Counting the bound states of the well e^(−r) + 2e^(−6r)

In the continuum in three dimensions, H = −∇² + V(r) (ħ = 1, mass ½), with V(r) = −120(e^(−r) + 2e^(−6r)). For E = 0, −10 and −30, limit the number N(ℓ) of levels below E with angular momentum ℓ, and the total Σ(2ℓ + 1)N(ℓ).

Limits and their constants are rounded outwards to the digits shown (lower ones down, upper ones up), before being turned into whole counts. The tables' limits and the percentages come from the printed numbers.

In t = ln r, N(ℓ) counts the levels of −d²/dt² − q below −λ², where λ = ℓ + ½ and q = r²(E − V). At E = 0, q = 120r²(1 + 2e^(−5r))e^(−r), which peaks at r ≈ 2.0. As q ≤ 64.97 ≤ 8.5², only ℓ ≤ 7 can count (Hardy). Each nodal interval needs its own share of ∫q₊^p dt, where q₊ = max(q, 0) (Bargmann for p = 1, otherwise Glaser–Martin–Grosse–Thirring):
∫q₊ dt = 380/3 ≈ 126.67, times 1/2, gives N ≤ 63.34/λ
∫q₊² dt = 40053050/7203 ≈ 5560.6, times 3/16, gives N ≤ 1043/λ³
∫q₊⁴ dt ≈ 1.6160×10⁷, times 945/8192, gives N ≤ 1865000/λ⁷
∫√q₊ dt ≈ 23.570, times 2/π, gives N ≤ 15.01, as V is monotonic (Calogero–Cohn)
Solvable wells in t, with y ∝ r^b, give both limits. Morse's c + A(2y − y²) has ⌈(√A − √(λ² − c))/|b| − ½⌉ levels. Pöschl and Teller's c + Ay/(1 + y)² has ⌈(√(A + b²/4) − 2√(λ² − c))/b − ½⌉ levels. A negative count means none. Interval arithmetic proves:
(a) Aimed at ℓ = 5, y = √(r/2) allows q ≥ −138.11 + 200(2y − y²), so N ≥ ⌈27.784 − 2√(λ² + 138.11)⌉.
(b) Aimed at ℓ = 0, y = r/2.3 allows q ≥ −3.8 + 63(2y − y²), so N ≥ ⌈7.437 − √(λ² + 3.8)⌉.
(c) Aimed at ℓ = 5, y = (r/1.9)^(5/2) allows q ≤ 17.35 + 200y/(1 + y)², so N ≤ ⌈5.179 − 4√(λ² − 17.35)/5⌉ for λ² > 17.35.
(d) Aimed at ℓ = 0, y = (r/1.3)² allows q ≤ 0.09 + 440y/(1 + y)², so N ≤ ⌈10.000 − √(λ² − 0.09)⌉.
The table has the three integral limits that depend on λ, which are to be rounded down, and the lettered ones, which are to be rounded up. Then come the range that all the limits prove, Calogero and Cohn's included, and the true N from a validated node count.
ℓ | p=1 | p=2 | p=4 | (a) | (b) | (c) | (d) | proved | N
0 | 126.7 | 8350 | 239000000 | 4.25 | 5.42 | none | 9.60 | 6–10 | 7
1 | 42.3 | 310 | 110000 | 4.08 | 4.97 | none | 8.54 | 5–9 | 6
2 | 25.4 | 66.8 | 3060 | 3.75 | 4.26 | none | 7.52 | 5–8 | 5
3 | 18.1 | 24.4 | 290 | 3.25 | 3.43 | none | 6.52 | 4–7 | 5
4 | 14.1 | 11.5 | 49.92 | 2.61 | 2.53 | 3.82 | 5.52 | 3–4 | 4
5 | 11.6 | 6.27 | 12.3 | 1.83 | 1.60 | 2.31 | 4.51 | 2–3 | 3
6 | 9.75 | 3.80 | 3.81 | 0.92 | 0.65 | 1.19 | 3.51 | 1–2 | 2
7 | 8.45 | 2.48 | 1.40 | −0.10 | −0.32 | 0.19 | 2.51 | 0–1 | 1
The total, 195, is bracketed by 6 + 15 + 25 + 28 + 27 + 22 + 13 = 136 and 10 + 27 + 40 + 49 + 36 + 33 + 26 + 15 = 236. For ℓ ≤ 7, Bargmann alone allows 987, and all the integrals 459. Numerically, as λ rises from ½, N drops at λ ≈ 1.408, 2.499, 3.522, 4.531, 5.546, 6.563 and 7.572. These have Σλ ≈ 31.641 and Σλ³ ≈ 1042.5, which are 50% and 99.95% of their Lieb–Thirring limits, 63.34 and 1043.

At E = −10, q = 10r²(−1 + 12e^(−r) + 24e^(−6r)), which peaks at r ≈ 1.3 and vanishes at 2.48. As q ≤ 38.61 ≤ 6.5², only ℓ ≤ 5 can count. The integrals are about 60.944, 1592.9, 1626500 and 14.6243, so N ≤ 30.48/λ, 298.7/λ³, 187700/λ⁷ and 9.32.
(a) Aimed at ℓ = 4, y = r/1.3 allows q ≥ −13.3 + 50(2y − y²), so N ≥ ⌈6.571 − √(λ² + 13.3)⌉.
(b) Aimed at ℓ = 0, y = (r/1.4)^(5/4) allows q ≥ −0.46 + 37(2y − y²), so N ≥ ⌈4.366 − 4√(λ² + 0.46)/5⌉.
(c) Aimed at ℓ = 4, y = (r/1.2)³ allows q ≤ 10.9 + 124y/(1 + y)², so N ≤ ⌈3.246 − 2√(λ² − 10.9)/3⌉ for λ² > 10.9.
(d) Aimed at ℓ = 0, y = r/2.4 allows q ≤ 0.01 + 53(2y − y²), so N ≤ ⌈6.781 − √(λ² − 0.01)⌉.
ℓ | p=1 | p=2 | p=4 | (a) | (b) | (c) | (d) | proved | N
0 | 60.96 | 2390 | 24100000 | 2.88 | 3.69 | none | 6.30 | 4–7 | 4
1 | 20.4 | 88.6 | 11000 | 2.62 | 3.04 | none | 5.29 | 4–6 | 4
2 | 12.2 | 19.2 | 308 | 2.14 | 2.29 | none | 4.29 | 3–5 | 3
3 | 8.71 | 6.97 | 29.2 | 1.51 | 1.51 | 2.48 | 3.29 | 2–3 | 2
4 | 6.78 | 3.28 | 5.03 | 0.77 | 0.72 | 1.21 | 2.29 | 1–2 | 1
5 | 5.55 | 1.80 | 1.24 | −0.03 | −0.07 | 0.32 | 1.29 | 0–1 | 1
The total, 65, is bracketed by 4 + 12 + 15 + 14 + 9 = 54 and 7 + 18 + 25 + 21 + 18 + 11 = 100.

At E = −30, q = 30r²(−1 + 4e^(−r) + 8e^(−6r)), which peaks at r ≈ 0.79 and vanishes at 1.39. As q ≤ 16.58 ≤ 4.5², only ℓ ≤ 3 can count. The integrals are about 26.236, 301.334, 57491.5 and 9.4179, so N ≤ 13.12/λ, 56.51/λ³, 6633/λ⁷ and 5.996.
(a) Aimed at ℓ = 0, y = (r/0.79)^(5/4) allows q ≥ −0.44 + 17(2y − y²), so N ≥ ⌈2.798 − 4√(λ² + 0.44)/5⌉.
(b) Aimed at ℓ = 0, y = r/0.79 allows q ≤ 17(2y − y²), so N ≤ ⌈3.624 − λ⌉.
ℓ | p=1 | p=2 | p=4 | (a) | (b) | proved | N
0 | 26.3 | 453 | 850000 | 2.13 | 3.13 | 3–4 | 3
1 | 8.75 | 16.8 | 389 | 1.48 | 2.13 | 2–3 | 2
2 | 5.25 | 3.62 | 10.9 | 0.72 | 1.13 | 1–2 | 1
3 | 3.75 | 1.32 | 1.04 | −0.06 | 0.13 | 0–1 | 0
The total, 14, is bracketed by 3 + 6 + 5 = 14 and 4 + 9 + 10 + 7 = 30.